Young-diagram inequalities for the SU(4) ladder with decorated rungs

For each n ∈ ℤ, the sites aₙ, bₙ and cₙ have four states (colours), P swaps two sites, and

H = Σₙ [2 [P(aₙ, aₙ₊₁) + P(cₙ, cₙ₊₁)] + P(aₙ, bₙ) + P(bₙ, cₙ)].

Bound the ground-state energy per cell, e, in exact rationals.

Bounds are rounded outwards (lower ones down, upper ones up), but values after ≈ are rounded to the nearest. The gap and percentages come from the printed bounds.

Averaged over n, let x = ⟨P(aₙ, aₙ₊₁) + P(cₙ, cₙ₊₁)⟩/2 and y = ⟨P(aₙ, bₙ) + P(bₙ, cₙ)⟩/2, so that e = 4x + 2y. A block here is two groups of sites, with one coupling inside each and one between them. The sum P(A) of all swaps in a group equals Σ(column − row) over the boxes of its Young diagram, which has at most four rows and is written by row lengths. The swaps across are P(A; B) = P(A ∪ B) − P(A) − P(B), and α⊗β → γ gives the diagrams of A, B and A ∪ B. A block's lowest level, averaged over its images under the lattice's symmetries, is a linear inequality on the means, and a linear program combines these.

Single bonds give x ≥ −1 and y ≥ −1, so e ≥ −4 − 2 = −6. Such blocks of three, four, five or six gain nothing in x and y alone.

Bring in the uncoupled p = ⟨P(aₙ, bₙ₊₁) + P(bₙ, aₙ₊₁) + P(bₙ, cₙ₊₁) + P(cₙ, bₙ₊₁)⟩/4, which must cancel in the end:
- 2P(b₁, a₂; a₁) − P(b₁, a₂) is least for [11]⊗[1] → [111], at 2(−3 + 1) − (−1) = −3, tied with [2]⊗[1] → [21], so 2x + 2y − p ≥ −3.
- P(a₁, c₁, a₂, c₂; b₁, b₂) is least for [211]⊗[2] → [2211], at −5 + 2 − 1 = −4, tied with [22]⊗[11] → [2211], [22]⊗[2] → [222] and [31]⊗[11] → [3111], so y + p ≥ −1.
Then e = (8/3)x + (2/3)(2x + 2y − p) + (2/3)(y + p) ≥ −8/3 − 2 − 2/3 = −16/3 ≈ −5.3333. An optimal point is x = −1, y = −2/3, p = −1/3.

Bring in the uncoupled q = ⟨P(aₙ, aₙ₊₂) + P(cₙ, cₙ₊₂)⟩/2, which must cancel in the end:
- 3P(a₁, b₂, a₃; a₂) − P(a₁, b₂, a₃) is least for [111]⊗[1] → [1111], at 3(−6 + 3) − (−3) = −6, tied with [21]⊗[1] → [211] and [3]⊗[1] → [31], so 6x + 3y − 2p − q ≥ −6.
- P(a₁, a₃) is ±1, so q ≥ −1.
Then e = (8/5)x + (2/5)(6x + 3y − 2p − q) + (4/5)(y + p) + (2/5)q ≥ −8/5 − 12/5 − 4/5 − 2/5 = −26/5 = −5.2. An optimal point is x = −1, y = −3/5, p = −2/5, q = −1.

All two-group blocks of up to six among seven consecutive sites (ordered a₁, b₁, c₁, a₂, …), with 10 unknowns, give e ≥ −1146/221 ≈ −5.1855 from 7 inequalities, a separate certificate that is not printed. The uncoupled p and q were picked with hindsight, by trying subsets of the means in this program's certificate.

From above, take products of antisymmetrized blocks. A swap is −1 inside one, and between blocks its mean is the chance of equal colours. Periods of 1, 2, 3 and 4 cells were searched.
- Single sites, repeated every two cells: give colour 1 to a₁, c₁, b₂ and colour 2 to b₁, a₂, c₂. Then x = 0 and y = 0, so e ≤ 0.
- Pairs, repeated every three cells: antisymmetrize a₁b₁ in colours {1, 2}, c₁c₂ in colours {3, 4}, a₂a₃ in colours {3, 4} and b₃c₃ in colours {1, 2}; give colour 1 to b₂. Then x = (4×0 − 2×1)/6 = −1/3 and y = (−2×1 + 4×0)/6 = −1/3, so e ≤ −2.
- Up to four sites, repeated every three cells: antisymmetrize a₁a₂b₂a₃ in a singlet and c₁c₂b₃c₃ in a singlet; give colour 1 to b₁. Then x = (−4×1 + 2×1/4)/6 = −7/12 and y = (4×1/4 − 2×1)/6 = −1/6, so e ≤ −8/3 ≈ −2.6667.

Numerically, weighted clusters of 8 sites certify e ≥ −5.048 (0.6 s for the best cluster tried), and a matrix-product state of bond dimension 32 certifies e ≤ −3.505 (11 s). The gap between the rational bounds −1146/221 (from all two-group blocks) and −8/3 is 2.52, about 50% of the best upper bound's depth below the infinite-temperature energy of 1.5.

The matrix-product state has x = −0.649, y = −0.455, p = 0.062 and q = −0.052 (uncertified).